Choosing moments to bound the energy of a nine-site piece of the triangular lattice in the Hubbard model

The sites, with one orbital each, lie on a triangular grid:

   1
 2   3   4   5
       6   7   8
         9

The 14 nearest-neighbour bonds are 1–2–3–4–5, 6–7–8, 1–3, 3–6, 4–6, 4–7, 5–7, 5–8, 6–9 and 7–9. The Hamiltonian is H = −t Σ hᵢⱼ + U Σ nᵢ↑nᵢ↓, where hᵢⱼ = Σσ (c†ᵢσ cⱼσ + h.c.) hops along a bond. Here t = −1 and U = 12, so energies are in units of |t|.

E₀ is the lowest energy of this finite lattice model with eight electrons. Which of 11 families of constraints raise a lower bound on it most?

Bounds are rounded outwards (lower ones down, upper ones up). Unless stated otherwise, gaps and percentages come from the printed numbers.

The one-electron levels are −2, −1.686, −1.386, −1, −0.789, 0.302, 1, 2.045 and 3.513, so eight free electrons close a shell below a gap of 0.211, at a total of −12.14. With the interaction, the best determinant found, with Sᶻ = 2, gives E₀ ≤ −3.896, and a Lanczos vector of spin 1 over 15,876 determinants gives E₀ ≤ −4.635. Their difference, 0.739, serves as the correlation energy.

A ground state makes the matrix ⟨A†B⟩ positive semidefinite for A, B in any list of operators, and has ⟨A†(Σnᵢ − 8)⟩ = 0, so the least ⟨H⟩ under these conditions is a lower bound. The first list has 1, cᵢσ, nᵢ, nᵢ↑nᵢ↓, cᵢ↑cᵢ↓, the spins Sᵢ and their adjoints. Averaging over spin rotations and the symmetry (1↔2) leaves 218 unknown moments, and the bound is −12.008. No state has the optimal moments found. They make site 7 empty, single and double with probabilities p₀ = 0.000, p₁ = 1.000 and p₂ = 0.000, for which Cauchy–Schwarz limits √(⟨h₄₇⟩² + ⟨h₅₇⟩² + ⟨h₆₇⟩² + ⟨h₇₈⟩² + ⟨h₇₉⟩²) to √(8p₁)(√p₀ + √p₂) = 0.00, yet they have √(0.439² + 1.054² + 0.455² + 0.606² + 1.337²) = 1.91.

At site 5 the equations of motion are
  [c₅↑, H] = c₄↑ + c₇↑ + c₈↑ + 12n₅↓c₅↑,
  [n₅↓c₅↑, H] = 12n₅↓c₅↑ + (n₅↓c₄↑ − S⁻₅c₄↓ + c†₄↓c₅↑c₅↓) + (n₅↓c₇↑ − S⁻₅c₇↓ + c†₇↓c₅↑c₅↓) + (n₅↓c₈↑ − S⁻₅c₈↓ + c†₈↓c₅↑c₅↓).
They suggest some of these 11 candidates, each taken together with adjoints, spin-rotated images and i ↔ j:
- Hubbard operators: nᵢ↓cᵢ↑ on the 9 sites
- spin-flip hops: c†ᵢ↑cⱼ↓ on the 14 bonds
- triplet pairs: cᵢ↑cⱼ↑ on the 14 bonds
- spin-dressed electrons: Sᶻᵢcⱼ↑ + S⁻ᵢcⱼ↓ on the 14 bonds
- charge-dressed electrons: nᵢcⱼ↑ on the 14 bonds
- electron triples: cᵢ↑cᵢ↓cⱼ↑ on the 14 bonds
- spin twists: Sᵢ×Sⱼ on the 14 bonds
- distant spin dressings: Sᶻᵢcₖ↑ + S⁻ᵢcₖ↓ on the 13 pairs i, k two bonds apart
- distant pairs: cᵢσ cₖσ′ on the 13 pairs i, k two bonds apart
- two-site density matrices: ρ ⪰ 0 on the 14 bonds
- three-site density matrices: ρ ⪰ 0 on the 23 connected triples

Each round tries every candidate left. The table gives the share of the remaining gap that it closes, and the best is kept. A row ends when its family is kept, and too large means over 3500 moments. Nothing tried in round 5 reaches 2%, so we stop there. Figures for sets whose bounds aren't printed use unrounded values.

candidate | round 1 | round 2 | round 3 | round 4 | round 5
Hubbard operators | 67% | 24%
spin-flip hops | 0.2% | 3% | 0.1% | 0.1% | 0.2%
triplet pairs | 0% | 4% | 0% | 0% | 0%
spin-dressed electrons | 0% | 8% | 37%
charge-dressed electrons | 34% | 2% | 9% | 8%
electron triples | 0% | 11% | 3% | 0.4% | 0.4%
spin twists | 0% | <0.1% | <0.1% | 0.3% | 0.4%
distant spin dressings | 0% | <0.1% | 4% | 5% | too large
distant pairs | 3% | 0.1% | 0% | 0% | 0%
two-site density matrices | 41% | 0% | 0% | 0% | 0%
three-site density matrices | 84%

round | added | moments | largest block | seconds for the kept set | E₀ ≥ | gap/correlation energy
1 | three-site density matrices | 1691 | 16 | 3.1 | −5.806 | 158%
2 | Hubbard operators | 1706 | 16 | 3.3 | −5.527 | 121%
3 | spin-dressed electrons | 1992 | 41 | 4.7 | −5.196 | 76%
4 | charge-dressed electrons | 2586 | 66 | 8.8 | −5.150 | 70%

The spin-dressed electrons work together with the Hubbard operators: they raise the bound by 0.088 in round 2, but by 0.331 in round 3. Once the three-site density matrices are in, the gain from Hubbard operators falls from 4.946 to 0.279. Leaving one family out of the final set multiplies its gap by 1.41 (three-site density matrices), 1.96 (Hubbard operators), 1.58 (spin-dressed electrons) and 1.09 (charge-dressed electrons).

Here are some uncertified moments of the optima found, beside the symmetry-averaged trial state's.

moment | round 1 | round 2 | round 4 | trial state
⟨n₁⟩ | 0.931 | 0.949 | 0.937 | 0.929
⟨n₃⟩ | 0.901 | 0.891 | 0.867 | 0.847
⟨n₄⟩ | 0.851 | 0.829 | 0.834 | 0.822
⟨n₅⟩ | 0.877 | 0.874 | 0.888 | 0.911
⟨n₆⟩ | 0.853 | 0.844 | 0.846 | 0.819
⟨n₁↑n₁↓⟩ | 0.008 | 0.010 | 0.009 | 0.005
⟨n₃↑n₃↓⟩ | 0.043 | 0.031 | 0.024 | 0.026
⟨n₄↑n₄↓⟩ | 0.026 | 0.018 | 0.017 | 0.016
⟨n₅↑n₅↓⟩ | 0.013 | 0.014 | 0.012 | 0.009
⟨n₆↑n₆↓⟩ | 0.015 | 0.018 | 0.017 | 0.017
⟨h₁₂⟩ | −0.180 | −0.277 | −0.295 | −0.142
⟨h₁₃⟩ | −0.623 | −0.517 | −0.489 | −0.554
⟨h₃₄⟩ | −0.767 | −0.608 | −0.565 | −0.514
⟨h₃₆⟩ | −0.650 | −0.643 | −0.570 | −0.522
⟨h₄₅⟩ | −0.599 | −0.623 | −0.574 | −0.569
⟨S₁·S₂⟩ | 0.163 | −0.037 | −0.035 | 0.209
⟨S₁·S₃⟩ | −0.321 | −0.234 | −0.213 | −0.289
⟨S₃·S₄⟩ | −0.234 | −0.114 | −0.127 | −0.050
⟨S₃·S₆⟩ | −0.145 | −0.163 | −0.150 | −0.055

The mean occupations per one-electron orbital, each rounded on its own, are:

level | round 1 | round 2 | round 4 | trial state
−2.000 | 1.724 | 1.575 | 1.478 | 1.430
−1.686 | 1.247 | 1.462 | 1.379 | 1.357
−1.386 | 1.376 | 1.308 | 1.272 | 1.189
−1.000 | 1.021 | 1.088 | 1.085 | 1.000
−0.789 | 1.173 | 1.062 | 1.086 | 1.108
0.302 | 0.643 | 0.497 | 0.598 | 0.660
1.000 | 0.440 | 0.460 | 0.461 | 0.553
2.045 | 0.301 | 0.296 | 0.407 | 0.432
3.513 | 0.075 | 0.252 | 0.235 | 0.271

With the multipliers checked in interval arithmetic, the families kept give −5.150 ≤ E₀ ≤ −4.635. For other values of U, here is the bracket with the first list and Hubbard operators, and the share of it that one more family closes.

U | −8 | −2 | 1 | 2 | 4 | 8 | 16
E₀ ≤ | −35.822 | −16.662 | −10.380 | −9.058 | −7.114 | −5.333 | −4.269
E₀ ≥ | −37.109 | −17.239 | −10.779 | −9.887 | −8.718 | −7.585 | −6.766
spin-flip hops | 0% | 0% | 0% | 0% | 0% | 0% | 0%
triplet pairs | 0% | 0% | 0% | 0% | 0% | 0% | 0%
spin-dressed electrons | 21% | 41% | 67% | 68% | 63% | 63% | 66%
charge-dressed electrons | 58% | 52% | 30% | 24% | 19% | 24% | 38%
electron triples | 0% | 0% | 0% | 0% | 0% | 0% | 4%
spin twists | 0% | 0% | 0% | 0% | 0% | 0% | 0%
distant spin dressings | 2% | 7% | 18% | 10% | 8% | 14% | 18%
distant pairs | 0% | 0% | 0% | 0% | 0% | 0% | 0%
two-site density matrices | 8% | 17% | 23% | 19% | 17% | 30% | 50%
three-site density matrices | 43% | 38% | 48% | 50% | 50% | 56% | 68%